Contact forces on a line: energy bounds for ABC with masses 2 : 1 : 3

Particles on a continuous line, at zero total momentum, have H = Σpᵢ²/2mᵢ − Σgᵢⱼ δ(xᵢ − xⱼ), with ħ = 1, masses m_A = 2, m_B = 1 and m_C = 3, and couplings g_AC = 1, g_BC = 3 and g_AB = 1, 2 or 5. Bound the bottom E of the spectrum of ABC, and test its stability.

Bounds given as decimals are rounded outwards (lower ones down, upper ones up), and decimal values of ε down. Percentages come from the printed numbers.

Pairs. If the kinetic energy is shared out as Σaᵢⱼpᵢⱼ², with pᵢⱼ conjugate to xᵢ − xⱼ, each attractive pair contributes at least −g²/4a. With μ the reduced mass, the naive a = 1/(4μ) drops the pairs' overall motion, and Hall and Post's a = (mᵢ + mⱼ)/(2μΣm) does not. Their optimized version also mixes spectators' momenta into each pᵢⱼ (particles are numbered alphabetically). Percentages are gaps to the best upper bound, relative to its size.
For g_AB = 1, the attractive pairs AB, AC and BC get a = (3/8, 5/24, 1/3) and E ≥ −2/3 − 6/5 − 27/4 = −517/60 (68%), or a = (3/8, 25/72, 4/9) and E ≥ −2/3 − 18/25 − 81/16 ≥ −6.450 (25%). With p₁₂ = (p₁ − p₂)/2 − (1/9)p₃, p₁₃ = (p₁ − p₃)/2 − (2/7)p₂ and p₂₃ = (p₂ − p₃)/2 − (1/5)p₁, the shares can be a = (0.29578, 0.25126, 0.61039), rounded down, and E ≥ −5.527 (7.5%).
For g_AB = 2, the attractive pairs AB, AC and BC get a = (3/8, 5/24, 1/3) and E ≥ −8/3 − 6/5 − 27/4 = −637/60 (56%), or a = (3/8, 25/72, 4/9) and E ≥ −8/3 − 18/25 − 81/16 ≥ −8.450 (24%). With p₁₂ = (p₁ − p₂)/2 − (1/17)p₃, p₁₃ = (p₁ − p₃)/2 − (5/28)p₂ and p₂₃ = (p₂ − p₃)/2 − (1/8)p₁, the shares can be a = (0.43852, 0.20089, 0.56055), rounded down, and E ≥ −7.539 (11%).
For g_AB = 5, the attractive pairs AB, AC and BC get a = (3/8, 5/24, 1/3) and E ≥ −50/3 − 6/5 − 27/4 = −1477/60 (62%), or a = (3/8, 25/72, 4/9) and E ≥ −50/3 − 18/25 − 81/16 ≥ −22.45 (48%). With p₁₂ = (p₁ − p₂)/2 + (1/26)p₃, p₁₃ = (p₁ − p₃)/2 + (1/10)p₂ and p₂₃ = (p₂ − p₃)/2 + (1/16)p₁, the shares can be a = (0.6450, 0.1438, 0.4278), rounded down, and E ≥ −16.69 (9.7%).

Orderings. Cut space into the orderings of the particles, and split each contact's g into shares y and y′ for the two orderings that meet there. In one ordering, give the particles numbers u that step up by y from left to right. Completing the squares |∂ᵢΨ + 2mᵢuᵢΨ|², with Σmu shifted to 0, absorbs those shares and leaves the energy ε = −2[Σmu² − (Σmu)²/Σm], so E ≥ min ε. One choice is y = g/2. Another is Barta's, 2mᵢuᵢ = −∂ᵢ ln ψ for ψ = exp(−Σκᵢⱼ|xᵢ − xⱼ|) with κ = μg, and then ε is ψ's local energy. Mirror images are counted together.
For g_AB = 1, κ = 2/3 (AB), 6/5 (AC) and 9/4 (BC).
ordering | ε for y = g/2 | 2mu from ψ | its ε
ABC | −125/12 | −28/15, −19/12, 69/20 | −4.109
ACB | −65/12 | −28/15, −21/20, 35/12 | −5.309
BAC | −5/3 | −35/12, −8/15, 69/20 | −6.309
Halving is limited by ABC, where u = (0, 1/2, 2) and E ≥ −2[49/4 − (13/2)²/6] = −125/12 (103%). Barta's choice is limited by BAC, and gives E ≥ −6.309 (23%).
For g_AB = 2, κ = 4/3 (AB), 6/5 (AC) and 9/4 (BC).
ordering | ε for y = g/2 | 2mu from ψ | its ε
ABC | −185/12 | −38/15, −11/12, 69/20 | −4.009
ACB | −65/12 | −38/15, −21/20, 43/12 | −197/24
BAC | −41/12 | −43/12, 2/15, 69/20 | −8.409
Halving is limited by ABC, where u = (0, 1, 5/2) and E ≥ −2[79/4 − (17/2)²/6] = −185/12 (127%). Barta's choice is limited by BAC, and gives E ≥ −8.409 (24%).
For g_AB = 5, κ = 10/3 (AB), 6/5 (AC) and 9/4 (BC).
ordering | ε for y = g/2 | 2mu from ψ | its ε
ABC | −461/12 | −68/15, 13/12, 69/20 | −185/24
ACB | −65/12 | −68/15, −21/20, 67/12 | −20.91
BAC | −41/3 | −67/12, 32/15, 69/20 | −449/24
Halving is limited by ABC, where u = (0, 5/2, 4) and E ≥ −2[217/4 − (29/2)²/6] = −461/12 (153%). Barta's choice is limited by ACB, and gives E ≥ −20.91 (37%).

Best shares. Maximizing min ε, with y + y′ ≥ g at each contact, is a convex problem, whose solution is rounded here. The last column compares its multipliers with the orderings' probabilities in the best one-term trial state, each rounded so that they add up to 1. For g_AB = 1:
ordering | y | ε | probability
ABC | −0.202, 1.439 | −5.159 | 0.306 / 0.329
ACB | 0.362, 1.561 | −5.165 | 0.422 / 0.424
BAC | 1.202, 0.638 | −5.163 | 0.272 / 0.247
So E ≥ −5.165, and with six decimals in y, E ≥ −5.162 (0.41%, 0.06 s).
For g_AB = 2:
ordering | y | ε | probability
ABC | 0.37, 1.25 | −6.903 | 0.289 / 0.343
ACB | 0.49, 1.75 | −6.888 | 0.399 / 0.374
BAC | 1.63, 0.51 | −6.872 | 0.312 / 0.283
So E ≥ −6.903, and with six decimals in y, E ≥ −6.887 (1.2%, 0.01 s).
For g_AB = 5:
ordering | y | ε | probability
ABC | 2.07, 0.43 | −15.55 | 0.296 / 0.361
ACB | 0.82, 2.57 | −15.62 | 0.333 / 0.285
BAC | 2.93, 0.18 | −15.47 | 0.371 / 0.354
So E ≥ −15.62, and with six decimals in y, E ≥ −15.54 (2.2%, 0.02 s).

Upper bounds. The state exp(−Σ c × gap between neighbours) is continuous if each rate c depends only on the two groups that the gap separates, and an ordering then has weight Π1/c, as does its mirror image.
For g_AB = 1, ψ has c = 28/15 (A|BC), 35/12 (B|AC) and 69/20 (C|AB), and the weighted mean of its unrounded ε gives E ≤ −5.109. Rates (2.1, 2.8, 3.6) give −5.128, and a sum of six such terms gives −5.141 (1.6 s).
For g_AB = 2, ψ has c = 38/15 (A|BC), 43/12 (B|AC) and 69/20 (C|AB), and the weighted mean of its unrounded ε gives E ≤ −6.688. Rates (2.8, 3.4, 3.7) give −6.766, and a sum of six such terms gives −6.803 (0.7 s).
For g_AB = 5, ψ has c = 68/15 (A|BC), 67/12 (B|AC) and 69/20 (C|AB), and the weighted mean of its unrounded ε gives E ≤ −14.74. Rates (5.1, 5.2, 4.1) give −15.07, and a sum of six such terms gives −15.21 (0.7 s).

Result. The same method bounds the fragments, whose energies are the break-up thresholds. For g_AB = 1, −5.162 ≤ E ≤ −5.141. The thresholds obey E(BC) ≥ −27/8, E(AC) ≥ −3/5 and E(AB) ≥ −1/3, so ABC is stable by at least 1.7. For g_AB = 2, −6.887 ≤ E ≤ −6.803. The thresholds obey E(BC) ≥ −27/8, E(AB) ≥ −4/3 and E(AC) ≥ −3/5, so ABC is stable by at least 3.4. For g_AB = 5, −15.54 ≤ E ≤ −15.21. The thresholds obey E(AB) ≥ −25/3, E(BC) ≥ −27/8 and E(AC) ≥ −3/5, so ABC is stable by at least 6.8.